Bound states of a waveguide junction with three leads

· · · · · · ↑
· · · A · B C
· ← D E F G ·
· · H I · · ·
← J K L M · ·
· N · O · · ·

A to O are unit squares. Each arrow continues its row or column to infinity. With hard walls, bound the eigenvalues λₙ of −∇² below the continuum.

Bounds are rounded outwards (lower ones down, upper ones up). Gaps and binding energies come from the printed numbers.

The leads are 1 wide, so the continuum's edge is π² = 9.869604. Hersch's method gives each shared border its own number p, and adds p∫ψ² over that border to the energy on one side and −p∫ψ² on the other, which changes nothing in total. Each piece then separates into intervals with these Robin coefficients at their ends (∞ at walls), and λ₁ is at least the lowest piece's level. The table gives each interval's two coefficients and its ground state, with rounded constants and coordinates measured within the piece, and adds up the exact levels, each rounded down.

piece | x ends: ground state | y ends: ground state | level ≥
A | (∞, ∞): sin(πx) | (−2.6, ∞): sinh(2.57(1−y)) | 9.86 − 6.61 = 3.25
B | (∞, 1.8): sin(2.25x) | (−1.6, ∞): sinh(1.43(1−y)) | 5.04 − 2.04 = 3.00
C | (−1.8, ∞): sinh(1.68(1−x)) | (∞, 2.65): sin(2.40y) | −2.82 + 5.78 = 2.96
D | (2.65, −0.3): sin(0.921x + 0.33) | (−0.2, ∞): sin(1.43(1−y)) | 0.84 + 2.05 = 2.89
E | (0.3, 2.6): sin(1.32(1−x) + 0.47) | (−0.2, 2.6): sin(1.01(1−y) + 0.37) | 1.75 + 1.01 = 2.76
F | (−2.6, 1.6): cosh(2.61(1−x) + 0.71) | (∞, ∞): sin(πy) | −6.80 + 9.86 = 3.06
G | (−1.6, ∞): sinh(1.43(1−x)) | (∞, 1.6): sin(2.20y) | −2.04 + 4.83 = 2.79
H | (∞, 0): sin(πx/2) | (0.2, 0.2): cos(0.622y − 0.31) | 2.46 + 0.38 = 2.84
I | (0, ∞): cos(πx/2) | (0.1, 0.2): cos(0.539y − 0.18) | 2.46 + 0.29 = 2.75
J | (2.65, −1.7): sinh(1.67x + 0.74) | (2.6, ∞): sin(2.40(1−y)) | −2.80 + 5.74 = 2.94
K | (1.7, −0.2): sin(0.871x + 0.47) | (∞, −0.2): sin(1.43y) | 0.75 + 2.05 = 2.80
L | (0.2, 2.6): sin(1.27(1−x) + 0.45) | (2.6, −0.1): sin(1.08y + 0.39) | 1.61 + 1.17 = 2.78
M | (−2.6, ∞): sinh(2.57(1−x)) | (∞, ∞): sin(πy) | −6.61 + 9.86 = 3.25
N | (∞, ∞): sin(πx) | (∞, −2.6): sinh(2.57y) | 9.86 − 6.61 = 3.25
O | (∞, ∞): sin(πx) | (∞, −2.6): sinh(2.57y) | 9.86 − 6.61 = 3.25

The leads at C, D and J, with p = −2.65, have π² − 2.65² ≥ 2.84. So λ₁ ≥ 2.75.

Cutting off a lead 1.5 widths down with a Robin wall of coefficient κ leaves a tail that costs at least its threshold minus κ². So λₙ is at least the smaller of that and the cut region's n-th level, which finite elements bound by Lehmann–Goerisch. The same functions, with tails that decay at the rate κ, give upper bounds. Binding is the edge minus the upper bound.

n | κ | lower | upper | binding/edge | gap/binding
1 | 2.604 | 3.08270 | 3.08273 | 68.8% | 0.00044%
2 | 2.135 | 5.30749 | 5.30757 | 46.2% | 0.0018%
3 | 1.463 | 7.72802 | 7.72824 | 21.7% | 0.010%
4 | 1.348 | 8.04981 | 8.05010 | 18.4% | 0.016%
5 | 1.241 | 8.32732 | 8.32771 | 15.6% | 0.025%
6 | 0.7339 | 9.33058 | 9.33073 | 5.46% | 0.028%

Neumann cuts 0.5 widths down the leads leave level 7 at or above 9.887, so exactly six levels lie below the edge. The maps give the trial probabilities in percent (uncertified), with the sign of ψ, or ± where both signs matter.

n = 1, with under 1% in the leads:
 ·  · <1  · <1 <1
 · 10 13  1 <1  ·
 · 25 26  ·  ·  ·
<1 11 13  1  ·  ·
<1  · <1  ·  ·  ·

n = 2, with under 1% in the leads:
  ·   ·  +2   ·  <1  <1
  · +14 +26  +2  <1   ·
  ·  ±5  ±7   ·   ·   ·
 −1 −15 −25  −1   ·   ·
 <1   ·  −2   ·   ·   ·

n = 3, with 6% in the leads (rounding makes the sum 98%):
  ·   ·  <1   ·  <1  <1
  ·  +2  −3  −1  <1   ·
  ·  +6  −2   ·   ·   ·
+36 +13 −17  −3   ·   ·
 +7   ·  −2   ·   ·   ·

n = 4, with 6% in the leads:
  ·   ·  +2   · +19 +12
  ·  −3 +11 +10 +16   ·
  ·  −5  ±1   ·   ·   ·
+10  +2  +1  <1   ·   ·
 +2   ·  <1   ·   ·   ·

n = 5, with 7% in the leads:
  ·   ·  −3   · +18 +15
  ·  +3 −16  ±2  +8   ·
  ·  +9  ±1   ·   ·   ·
 −8  ±1  −5  −1   ·   ·
 −2   ·  −1   ·   ·   ·

n = 6, with 21% in the leads:
  ·   ·  <1   ·  <1  +1
  · +27  ±4  −2  <1   ·
  ·  ±6  −7   ·   ·   ·
 +3  −3 +16  +4   ·   ·
 +1   ·  +5   ·   ·   ·